N-representability conditions along a potential curve: starting from 6 electrons in 5 orbitals of the molecule CCC(C)N

We compare three geometries.
A. The molecule C₄H₁₁N (SMILES CCC(C)N, with its heavy atoms numbered from the left). Bond lengths in Å: C3–N 1.45; N–H16 1.01.
B. The molecule C₄H₁₁N, with its C3–N bond stretched from 1.45 to 1.85 Å. Bond lengths in Å: N–H16 1.01.
C. The molecule C₄H₁₁N, with its C3–N bond stretched from 1.45 to 2.50 Å. Bond lengths in Å: N–H16 1.01.

We keep 6 electrons in 5 atom-centred combinations of RHF/6-31G orbitals, and freeze the other 36. They are 1 = sp(N→H16), 2 = s(H16), 3 = sp(N), 4 = sp(C3→N), 5 = sp(N→C3). At C, 4 = p(C3→N).

H = Σ h_pq E_pq + ½ Σ (pq|rs)(E_pq E_rs − δ_qr E_ps), where E_pq = a_p†a_q + b_p†b_q, and a and b annihilate up and down electrons. Our bounds are for this finite model, defined by these rounded integrals, with h_pq = h_qp, (pq|rs) = (qp|rs) = (rs|pq) and all others zero. Repulsion integrals under 12 were replaced by their mean field. All energies are in millihartree. H leaves out the nuclear repulsion and the frozen electrons' energy, which change with the geometry, so only the gaps can be compared between geometries. Each integral is given at A/B/C.
h11 = −3564/−3451/−3338, h22 = −2348/−2300/−2245, h33 = −3190/−3101/−3057, h44 = −2340/−1956/−1506, h55 = −3500/−3231/−2951, h12 = −409/−415/−412, h13 = −96/−154/−172, h14 = −100/−28/−5, h15 = −133/−108/−88, h23 = −71/−92/−113, h24 = −62/−41/−29, h25 = −121/−77/−39, h34 = −68/−53/−34, h35 = −102/−120/−122, h45 = −473/−189/−56
(11|11) = 934/935/930, (11|22) = 523/522/519, (11|33) = 651/644/641, (11|44) = 392/318/238, (11|55) = 744/701/654, (22|22) = 806/803/798, (22|33) = 377/372/366, (22|44) = 273/236/190, (22|55) = 399/390/379, (33|33) = 712/729/750, (33|44) = 370/306/238, (33|55) = 644/611/577, (44|44) = 790/700/613, (44|55) = 511/398/289, (55|55) = 917/787/676
(12|12) = 16/16/16, (13|13) = 59/57/56, (15|15) = 73/69/62, (35|35) = 59/57/57, (45|45) = 14/0/0
(11|13) = 32/36/43, (11|14) = 22/0/0, (11|15) = 30/20/21, (11|25) = 12/0/0, (11|34) = 12/0/0, (11|35) = −16/−12/0, (11|45) = −14/−19/−19, (22|12) = 32/31/33, (22|13) = 19/22/27, (22|14) = 14/0/0, (22|15) = 22/13/13, (22|23) = −29/−31/−35, (22|25) = −16/−20/−20, (22|35) = −18/−17/−14, (33|12) = −17/−18/−21, (33|13) = 33/31/21, (33|14) = 13/0/0, (33|15) = −22/−25/−22, (33|23) = 20/25/30, (33|25) = 19/15/0, (33|34) = 19/12/0, (33|35) = 36/29/16, (33|45) = 0/−12/−13, (44|13) = −18/−12/0, (44|14) = −18/0/0, (44|15) = 20/20/0, (44|25) = 17/15/0, (44|34) = −28/−14/0, (44|35) = 18/25/24, (44|45) = 18/0/−13, (55|12) = −26/−19/−14, (55|13) = −19/0/0, (55|15) = 26/31/32, (55|23) = 14/15/15, (55|25) = 29/24/16, (55|35) = 33/40/39
(13|35) = 0/0/−13, (15|35) = 0/0/15

We want one set of conditions that bounds the energy E of the lowest singlet well at all three geometries. Which are needed where? The variational 2-RDM (two-electron reduced density matrix) lower bound, or bootstrap, is a semidefinite program. Its unknowns are the one- and two-body moments (expectation values), and it minimizes ⟨H⟩ under conditions that the true state meets. The moments that it finds, the minimizer, need not be those of any state. They can be taken real, and averaged over spin rotations. We start with the sum rules ⟨N⟩ = 6, ⟨E_pq N⟩ = 6⟨E_pq⟩ and ⟨S²⟩ = 0, and with ⟨O†O⟩ ≥ 0 for every O that removes two electrons (the P condition), adds two (Q) or moves one (G). At each step we try further conditions, going on to larger ones, up to a limit, if none gains much. We shortlist them by their results, and from that list keep the cheapest that lowers the largest gap at least three quarters as much as the best.

For orbital 1, say, α1 = a1†a1, β1 = b1†b1, α1′ = 1 − α1, n1 = E11, m1 = 2 − n1, q1 = n1 − 1, and S1 is its spin. Numbers are computed in floating point unless they are called proved. Proved bounds are rounded outwards. Unproved energies and gains can be off by 1 in their last digit, as we round them so that they add up. Working uses the printed numbers, an expectation value given without working uses the unrounded moments, and a 0 may be a small number rounded.

The upper bounds come from trial states. Their main configurations are given as the number of electrons in each orbital, with their weights rounded down.
At A, the lowest singlet eigenvector is at −12221.669, with 11211 32.2%, 20211 18.4%, 11202 16.5%, 20202 8.0%, 11220 7.6%, 02211 6.4%.
At B, the lowest singlet eigenvector is at −11245.383, with 11211 35.8%, 20211 20.8%, 11202 15.2%, 20202 7.1%, 02211 6.9%, 11220 5.1%.
At C, the lowest singlet eigenvector is at −10527.703, with 11211 41.6%, 20211 24.3%, 11202 11.7%, 02211 7.9%, 20202 5.4%, 02202 2.9%.

Step 1. P, Q and G leave gaps of 1.268, 1.778 and 2.098.

We look at A. We show a few of the moments, rounded, in units of 10⁻⁵. We mostly pick ones that differ a lot from the trial state's, or that a test below depends on.
moment | meaning | trial state | minimizer
S1·S4 | spin correlation of sp(N→H16) and sp(C3→N) | −1066 | −1479
S1·S5 | spin correlation of sp(N→H16) and sp(N→C3) | 1017 | 1476
S2·S4 | spin correlation of s(H16) and sp(C3→N) | 1000 | 1440
S2·S5 | spin correlation of s(H16) and sp(N→C3) | −1077 | −1493
S4·S5 | spin correlation of sp(C3→N) and sp(N→C3) | −42837 | −43069
E13² | a pair from sp(N) to sp(N→H16) | −916 | −1202
E53² | a pair from sp(N) to sp(N→C3) | −1064 | −1395
Against the trial state, the minimizer changes the terms of H that move no electrons by −2.21. Among the others, it saves most on moving a pair from sp(N) to sp(N→C3) (−0.20), then a pair from sp(N) to sp(N→H16) (−0.17), then an electron from sp(N) to sp(N→H16) (−0.06).

To find the numbered tests, we scan thousands of simple inequalities at the minimizer, and pick a few that it breaks, favouring short ones with a large estimated gain.

Erdahl's T2 condition is ⟨O†O + OO†⟩ ≥ 0 for any sum O of products of a creator followed by two annihilators. The three-body terms cancel.
(1) This tests the amplitude for moving an electron from sp(N→H16) to sp(C3→N) with the T2 operators u = b5†a4a5, v = b2†a1a2 and w = b1†a1a4, writing (u,v) for ⟨u†v + vu†⟩.
(u,u) = ⟨α4α5β5′ + α4′α5′β5⟩ = ⟨β5 + α4α5 − α4β5 − α5β5⟩ = 57192 + 45 − 28757 − 28465 = 15
(v,v) = ⟨α1α2β2′ + α1′α2′β2⟩ = ⟨β2 + α1α2 − α1β2 − α2β2⟩ = 39988 + 60 − 28403 − 11607 = 38
(w,w) = ⟨α1β1′α4 + α1′β1α4′⟩ = ⟨β1 − α1β1 + α1α4 − β1α4⟩ = 60069 − 31715 + 25975 − 26961 = 27368
(u,v) = 0
(u,w) = ⟨a1†b5†b1a5⟩ = −984
(v,w) = ⟨−a4†b2†b1a2⟩ = 498
For O = 20u − 7v + w, (O,O) = 400(15) + 49(38) + 27368 − 280(0) + 40(−984) − 14(498) = −11102, which is impossible. The trial state gives 12461. Mixing in 11102/23563 ≈ 47% of the trial state would repair it, so alone it can close at most that much of the gap.

We look at B. The unit is now 10⁻⁴.
moment | meaning | trial state | minimizer
S1·S5 | spin correlation of sp(N→H16) and sp(N→C3) | 137 | 193
S2·S4 | spin correlation of s(H16) and sp(C3→N) | 130 | 185
S4·S5 | spin correlation of sp(C3→N) and sp(N→C3) | −4766 | −4790
E53 | an electron from sp(N) to sp(N→C3) | 105 | 122
E13² | a pair from sp(N) to sp(N→H16) | −92 | −144
Against the trial state, the minimizer changes the terms of H that move no electrons by −2.68. Among the others, it saves most on moving a pair from sp(N) to sp(N→H16) (−0.30), then an electron from sp(N) to sp(N→C3) (−0.21), then a pair from sp(N) to sp(N→C3) (−0.16).

(2) This tests the amplitude for moving two electrons from sp(C3→N) to s(H16) and sp(N→C3) with the T2 operators u = b5†a4a5, v = b1†a1a4 and w = b4†a2a5.
(u,u) = ⟨α4α5β5′ + α4′α5′β5⟩ = ⟨β5 + α4α5 − α4β5 − α5β5⟩ = 3
(v,v) = ⟨α1β1′α4 + α1′β1α4′⟩ = ⟨β1 − α1β1 + α1α4 − β1α4⟩ = 2698
(w,w) = ⟨α2β4′α5 + α2′β4α5′⟩ = ⟨β4 − α2β4 + α2α5 − β4α5⟩ = 1794
(u,v) = ⟨a1†b5†b1a5⟩ = −129
(u,w) = ⟨−a2†b5†b4a4⟩ = 69
(v,w) = 0
For O = 20u + v − w, (O,O) = 400(3) + 2698 + 1794 + 40(−129) − 40(69) − 2(0) = −2228, which is impossible. The trial state gives 2006. So alone it can close at most 2228/4234 ≈ 53% of the gap.

We look at C.
moment | meaning | trial state | minimizer
S1·S2 | spin correlation of sp(N→H16) and s(H16) | −4193 | −4230
S1·S5 | spin correlation of sp(N→H16) and sp(N→C3) | 175 | 257
S2·S4 | spin correlation of s(H16) and p(C3→N) | 162 | 245
S4·S5 | spin correlation of p(C3→N) and sp(N→C3) | −5540 | −5555
E13² | a pair from sp(N) to sp(N→H16) | −95 | −156
Against the trial state, the minimizer changes the terms of H that move no electrons by −2.63. Among the others, it saves most on moving a pair from sp(N) to sp(N→H16) (−0.34), then a pair from sp(N) to sp(N→C3) (−0.20), then an electron from sp(N) to sp(N→H16) (−0.20).

T1 is like T2, but for products of three annihilators.
(3) This tests the amplitude for moving two electrons from sp(N→H16) and p(C3→N) to s(H16) and sp(N→C3) with the T1 operators u = a1a2b5, v = b1a2a5 and w = a1b1a4.
(u,u) = ⟨α1α2β5 + α1′α2′β5′⟩ = ⟨1 − α1 − α2 − β5 + α1α2 + α1β5 + α2β5⟩ = 8
(v,v) = ⟨β1α2α5 + β1′α2′α5′⟩ = ⟨1 − β1 − α2 − α5 + β1α2 + β1α5 + α2α5⟩ = 2654
(w,w) = ⟨α1β1α4 + α1′β1′α4′⟩ = ⟨1 − α1 − β1 − α4 + α1β1 + α1α4 + β1α4⟩ = 2138
(u,v) = ⟨−a1†b5†b1a5⟩ = 171
(u,w) = ⟨−a2†b5†b1a4⟩ = −74
(v,w) = ⟨−a2†a5†a4a1⟩ = −2077
For O = 20u − 3v − 2w, (O,O) = 400(8) + 9(2654) + 4(2138) − 120(171) − 80(−74) + 12(−2077) = −3886, which is impossible. The trial state gives 4005. So alone it can close at most 3886/7891 ≈ 49% of the gap.

(4) This tests the amplitude for moving an electron from s(H16) to p(C3→N) with the T2 operators u = b5†a4a5, v = b1†a1a2 and w = b1†a1a4.
(u,u) = ⟨α4α5β5′ + α4′α5′β5⟩ = ⟨β5 + α4α5 − α4β5 − α5β5⟩ = 5814 + 55 − 3759 − 2107 = 3
(v,v) = ⟨α1β1′α2 + α1′β1α2′⟩ = ⟨β1 − α1β1 + α1α2 − β1α2⟩ = 6021 − 3185 + 8 − 2828 = 16
(w,w) = ⟨α1β1′α4 + α1′β1α4′⟩ = ⟨β1 − α1β1 + α1α4 − β1α4⟩ = 6021 − 3185 + 2523 − 2714 = 2645
(u,v) = 0
(u,w) = ⟨a1†b5†b1a5⟩ = −171
(v,w) = ⟨a4†a2α1 − a4†a2β1⟩ = 35 − (−113) = 148
For O = 12u − 6v + w, (O,O) = 144(3) + 36(16) + 2645 − 144(0) + 24(−171) − 12(148) = −2227, which is impossible. The trial state gives 478. So alone it can close at most 2227/2705 ≈ 82% of the gap.

T2′ extends T2 by letting each of its two squares add its own single annihilators, on any of the same orbitals, to O. Braces limit O to some orbitals. Three sets in braces give the orbitals for each of O's three factors. Doublet or quartet limits O to that spin.
A condition's cost is its number of Lagrange multipliers: one for an equation or inequality, and r(r + 1)/2 for each spin block with r rows, which makes 1000 for P, Q and G. Its gain is the rise in the bound when we add it and solve again.
To search for good orbitals for a type of condition, we estimate the gains of many choices at one geometry, solve with up to three of the most promising, and list the best at that geometry. Other candidates may just take the orbitals of a numbered test. In all we solve with 21 conditions, and list 13.
condition | cost | gain at A | gain at B | gain at C | largest gap
(1) alone | 1 | 0.042 | 0.134 | 0.131 | 1.967
(2) alone | 1 | 0.000 | 0.134 | 0.110 | 1.988
(4) alone | 1 | 0.000 | 0.003 | 0.296 | 1.802
(3) alone | 1 | 0.001 | 0.045 | 0.085 | 2.013
(3) with any coefficients | 6 | 0.039 | 0.092 | 0.104 | 1.994
(4) with any coefficients | 6 | 0.036 | 0.044 | 0.312 | 1.786
T1 on {2}{2,5}{1,4,5} | 39 | 0.110 | 0.245 | 0.199 | 1.899
T1 on {1,2}{1,2}{4,5} | 39 | 0.144 | 0.170 | 0.313 | 1.785
quartet T2 on {1,4,5} | 45 | 0.184 | 0.286 | 0.317 | 1.781
quartet T1 | 55 | 0.000 | 0.000 | 0.000 | 2.098
T2′ on {5}†{1,2}{2,5} | 97 | 0.035 | 0.177 | 0.230 | 1.868
(1) for every choice of orbitals | 120 | 0.049 | 0.146 | 0.131 | 1.967
(2) for every choice of orbitals | 120 | 0.000 | 0.140 | 0.110 | 1.988
We keep (4) alone, and the gaps become 1.268, 1.775 and 1.802.

Step 2. The largest gap is at C.
moment | meaning | trial state | minimizer
S1·S2 | spin correlation of sp(N→H16) and s(H16) | −4193 | −4215
S1·S5 | spin correlation of sp(N→H16) and sp(N→C3) | 175 | 201
S2·S4 | spin correlation of s(H16) and p(C3→N) | 162 | 193
E13² | a pair from sp(N) to sp(N→H16) | −95 | −154
E54q2 | an electron from p(C3→N) to sp(N→C3), times excess electrons in s(H16) | −1718 | −1760

(5) This tests the amplitude for moving an electron from p(C3→N) to sp(N→C3) with the T2 operators u = b4†a1a2, v = b1†a1a2 and w = b5†a1a2.
(u,u) = ⟨α1α2β4′ + α1′α2′β4⟩ = ⟨β4 + α1α2 − α1β4 − α2β4⟩ = 4
(v,v) = ⟨α1β1′α2 + α1′β1α2′⟩ = ⟨β1 − α1β1 + α1α2 − β1α2⟩ = 19
(w,w) = ⟨α1α2β5′ + α1′α2′β5⟩ = ⟨β5 + α1α2 − α1β5 − α2β5⟩ = 23
(u,v) = ⟨b4†b1 − b4†b1α1 − b4†b1α2⟩ = 5
(u,w) = ⟨b5†b4 − b5†b4α1 − b5†b4α2⟩ = 10
(v,w) = ⟨b5†b1 − b5†b1α1 − b5†b1α2⟩ = −11
For O = 2u − v − w, (O,O) = 4(4) + 19 + 23 − 4(5) − 4(10) + 2(−11) = −24, which is impossible. The trial state gives 37.

We solve with 28 conditions, and list 11.
condition | cost | gain at A | gain at B | gain at C | largest gap
T2 on {1,4,5}†{1}{2} | 27 | 0.024 | 0.009 | 0.031 | 1.771
T1 on {1,2,3} | 37 | 0.033 | 0.003 | 0.081 | 1.772
doublet T1 on {4}{1,5}{1,2,4} | 45 | 0.108 | 0.220 | 0.145 | 1.657
quartet T2 on {1,2,4} | 45 | 0.131 | 0.325 | 0.084 | 1.718
T2′ on {1,2} | 81 | 0.000 | 0.000 | 0.000 | 1.802
T2′ on {1,2}†{4}{4,5} | 108 | 0.139 | 0.184 | 0.092 | 1.710
T2′ on {1,2}†{4,5}{4,5} | 139 | 0.178 | 0.205 | 0.222 | 1.580
T1 on {2,4}{1,2,4}{1,4,5} | 146 | 0.509 | 0.676 | 0.356 | 1.446
T1 on {1,2,4,5} | 220 | 0.583 | 0.770 | 0.460 | 1.342
quartet T2 on {1,2,4,5} | 300 | 0.902 | 1.136 | 0.717 | 1.085
quartet T2 on {1,2,3,5}†{1,4,5}{2,4,5} | 300 | 0.806 | 1.142 | 0.853 | 0.949
We keep quartet T2 on {1,2,3,5}†{1,4,5}{2,4,5}, and the gaps become 0.462, 0.633 and 0.949.

Step 3. The largest gap is at C.
moment | meaning | trial state | minimizer
q1q4 | excess electrons in sp(N→H16) times excess electrons in p(C3→N) | −91 | −56
q1q5 | excess electrons in sp(N→H16) times excess electrons in sp(N→C3) | 71 | 37
q2q5 | excess electrons in s(H16) times excess electrons in sp(N→C3) | −116 | −82
E23 | an electron from sp(N) to s(H16) | −31 | −15
E13² | a pair from sp(N) to sp(N→H16) | −95 | −123

We can ask that a few orbitals have a positive reduced density matrix, with only the electron numbers and spins that the other orbitals can complete. Its higher moments are new unknowns, shared with any other condition on those orbitals.
We solve with 19 conditions, and list 9.
condition | cost | gain at A | gain at B | gain at C | largest gap
T1 on {3,4,5} | 37 | 0.031 | 0.000 | 0.023 | 0.926
quartet T2 on {1,2,3} | 45 | 0.000 | 0.000 | 0.000 | 0.949
T1 on {3,4}{4,5}{1,3,4} | 101 | 0.016 | 0.059 | 0.049 | 0.900
doublet T1 on {1,2}{1,3,5}{2,3,4} | 351 | 0.097 | 0.135 | 0.191 | 0.758
T2′ on {1,2}†{1,4,5}{1,4,5} | 372 | 0.016 | 0.023 | 0.031 | 0.918
doublet T1 on {2,3}{1,2,5}{1,2,3,4} | 378 | 0.101 | 0.138 | 0.175 | 0.774
density matrix of {2,3,4,5} | 475 | 0.324 | 0.420 | 0.665 | 0.284
quartet T2 on {1,3,4,5}†{1,2,4,5}{2,3,4,5} | 820 | 0.351 | 0.415 | 0.553 | 0.396
all of T1 | 875 | 0.342 | 0.428 | 0.598 | 0.351
We keep the density matrix of {2,3,4,5}, and the gaps become 0.138, 0.213 and 0.284.

Step 4. The largest gap is at C.
moment | meaning | trial state | minimizer
m3 | holes in sp(N) | 55 | 62
S1·S4 | spin correlation of sp(N→H16) and p(C3→N) | −209 | −216
S2·S5 | spin correlation of s(H16) and sp(N→C3) | −190 | −196
E13 | an electron from sp(N) to sp(N→H16) | 13 | 15
E23 | an electron from sp(N) to s(H16) | −31 | −24

We solve with 14 conditions, and list 6.
condition | cost | gain at A | gain at B | gain at C | largest gap
doublet T1 on {1,2,3,5} | 210 | 0.002 | 0.001 | 0.017 | 0.267
quartet T2 on {1,2,4,5} | 300 | 0.031 | 0.026 | 0.008 | 0.276
T2′ on {2,3,4,5}†{1,2}{2,5} | 819 | 0.004 | 0.007 | 0.073 | 0.211
all of T1 | 875 | 0.086 | 0.120 | 0.160 | 0.124
T2′ on {1,2,4,5}†{4,5}{2,4,5} | 898 | 0.003 | 0.007 | 0.000 | 0.284
T2′ on {4,5}†{1,5}{1,2,3,4} | 925 | 0.018 | 0.030 | 0.000 | 0.284
We keep all of T1, and the gaps become 0.052, 0.093 and 0.124.

The non-parallelity error, the largest gap less the smallest, has gone from 0.830 to 0.072. For comparison, P, Q and G would leave 0.190, 0.280 and 0.389 with all of T1 at a cost of 875, or 0.004, 0.013 and 0.019 with all of T2′ at a cost of 10455.

For the conditions that we kept, the Lagrange multipliers write H as a constant plus terms with nonnegative expectation values (a sum-of-squares certificate, too long to print). Rounding them and the trial states, checking in exact arithmetic and rounding the result outwards proves −12221.722 ≤ E(A) ≤ −12221.669, −11245.476 ≤ E(B) ≤ −11245.382 and −10527.827 ≤ E(C) ≤ −10527.702.
Evaluating the certificate in the trial state shows where the remaining gap at C is, rounded so as to add up: 0.018 in Q, 0.064 in G, 0.001 in quartet T2 on {1,2,3,5}†{1,4,5}{2,4,5}, 0.008 in the density matrix of {2,3,4,5} and 0.033 in all of T1. The other conditions have under 0.001 each.